Six neutrons in the 0i13/2 shell with a quadrupole force: bounds on the lowest I = 13 level

Six neutrons occupy one j = 13/2 orbit, a finite basis of 14 states. In MeV,
H = −n₀ − 0.82 n₂ − 0.44 n₄ + 0.02 n₆ + 0.41 n₈ + 0.48 n₁₀ − 0.05 n₁₂,
where n_J counts the pairs of angular momentum J = 0, 2, …, 12. The pair energies are those of a pure quadrupole–quadrupole attraction, rounded. Bound E, the lowest of the seven levels with total spin I = 13.

Bounds are rounded outwards (lower ones down, upper ones up), and the certificate's collected terms down. Gaps and percentages come from the printed numbers.

⟨H⟩ depends only on the mean n_J ≥ 0, so minimizing it under any conditions that every state obeys bounds E from below. There are 6·5/2 = 15 pairs, so E ≥ 15·(−1) = −15. Written as a sum over pairs, I² fixes X = 6 n₂ + 20 n₄ + 42 n₆ + 72 n₈ + 110 n₁₀ + 156 n₁₂ at I(I + 1) + 6·4·j(j + 1) = 182 + 1170 = 1352. These sum rules give −6.77, at n₀ = 19/3 and n₁₂ = 26/3.

The square of the rank-k multipole operator (k = 2, …, 13) can't be negative. Recoupled into pairs, it is G_k = 6 + 2 Σ R_k(J) n_J ≥ 0, with R_k(J) = −14{13/2 13/2 J; 13/2 13/2 k} (a 6j symbol). With v particles unpaired (the seniority), the quasi-spin Casimir gives n₀ = (6 − v)(10 − v)/28. The levels divide into 2 with v = 4 and 5 with v = 6, so n₀ ≤ 3/7.

Of these 13 inequalities the minimum violates seven. Each step imposes the violated one that raises the bound most. Only the closest runners-up are named, and bounds come from the unrounded minima.
1. G₃ = 6 − (48620 n₀ + 31603 n₂ + 2105 n₄ − 19994 n₆ − 16654 n₈ + 10725 n₁₀ + 17303 n₁₂)/24310 is −12.8 there. Imposing G₃ ≥ 0 gives E ≥ −3.54, at n₄ ≈ 7.15, n₆ ≈ 0.133 and n₁₂ ≈ 7.71. In its place, G₁₃ (which was −6.7) would give −4.72, G₅ (which was −14) would give −5.02 and n₀ ≤ 3/7 would give −5.89.
2. G₄ = 6 + (7956 n₀ + 3519 n₂ − 2263 n₄ − 3006 n₆ + 1494 n₈ + 2349 n₁₀ − 3861 n₁₂)/3978 is −5.7 there. Imposing G₄ ≥ 0 gives E ≥ −2.82, at n₀ ≈ 2.49, n₄ ≈ 0.142, n₆ ≈ 5.08 and n₁₂ ≈ 7.28. In its place, G₆ (which was −3.0) would give −3.38 and G₁₂ (which was −1.0) would give −3.46.
3. G₅ = 6 − (184756 n₀ + 39083 n₂ − 81415 n₄ − 2886 n₆ + 64614 n₈ − 60159 n₁₀ + 73931 n₁₂)/92378 is −4.5 there. Imposing G₅ ≥ 0 gives E ≥ −2.49, at n₂ ≈ 2.43, n₄ ≈ 2.37, n₆ ≈ 1.08, n₈ ≈ 2.13 and n₁₂ ≈ 7.00. In its place, n₀ ≤ 3/7 would give −2.68.
Now all 13 hold. For a certificate, subtract the conditions with rounded multipliers, collect terms, and give all 15 pairs the lowest coefficient:
H ≥ H − 0.4729 G₃ − 0.2732 G₄ − 0.0822 G₅ − 0.006865 (X − 1352)
≥ 4.3116 − 0.4362 n₀ − 0.4534 n₂ − 0.4534 n₄ − 0.4534 n₆ − 0.4534 n₈ − 0.2814 n₁₀ − 0.4534 n₁₂
≥ 4.3116 − 15·0.4534 ≥ −2.49.
Leaving out one group at a time, the linear program falls to −5.89 without the odd-rank G_k and to −3.54 without the even-rank G_k, and can spare seniority.

Trial states in this sector bound E from above. The best I = 13 vector in 40 determinants (20 ms), with n_J ≈ 0.06, 1.53, 1.51, 2.18, 2.05, 2.67, 5.00, gives E ≤ −0.05. (A state of greatest G₂ does as well, to two decimals.) The best vector's excess of 2.44 MeV over −2.49 comes from the certificate's terms (multiplier times value in the unrounded state), led by 0.4729·2.23 for G₃ (43%), 0.2732·2.46 for G₄ (28%), 0.172·2.67 for n₁₀ (19%) and 0.0822·2.94 for G₅ (10%).

For O of the form a†a†a† (T1) or a†a†a (T2), the three-body terms of O†O + OO† ≥ 0 cancel, which leaves 34 matrix conditions on the n_J, of size ≤ 7. Step 3 violates 14, above all T2 at rank 7/2. That one implies 15 n₀ + 25 n₂ + 38 n₄ + 21 n₆ + 14 n₈ + 132 n₁₀ − 85 n₁₂ ≥ 0, where step 3 has −392, and this cut alone gives −1.73. With all 34, a minimum (uncertified) has n_J ≈ 0.00, 2.02, 1.64, 1.92, 1.56, 2.43, 5.43.
conditions | E ≥ | gap | time
sum rules | −6.77 | 560% | <1 ms
linear program | −2.49 | 203% | 2 ms
+ T1 | −1.54 | 124% | 20 ms
+ T2 | −0.81 | 63% | 50 ms
Gaps to the upper bound are shares of the 1.20 MeV of binding below 1.15, the mean energy of all states. So −0.81 ≤ E ≤ −0.05 MeV, with the lower bound from the T2 row, whose own certificate isn't printed.

Nearby spins have these numbers of levels, two lower bounds and upper bound.
I | levels | linear program | + T1, T2 | E ≤
9 | 10 | −3.13 | −1.47 | −0.81
10 | 12 | −2.99 | −1.33 | −0.84
11 | 8 | −2.84 | −1.17 | −0.48
12 | 11 | −2.67 | −1.00 | −0.56
13 | 7 | −2.49 | −0.81 | −0.05
14 | 8 | −2.30 | −0.61 | −0.24
15 | 5 | −2.08 | −0.40 | 0.44
16 | 6 | −1.83 | −0.17 | 0.15
A further trial vector, of unrestricted spin, puts the ground state at or below −1.87. Run on all 24 possible spins, listed or not, the linear program leaves I ≤ 15 for it, the least bound among the rest being −1.83 at I = 16. Adding T1 and T2 leaves I ≤ 5, the least bound among the rest being −1.81 at I = 6.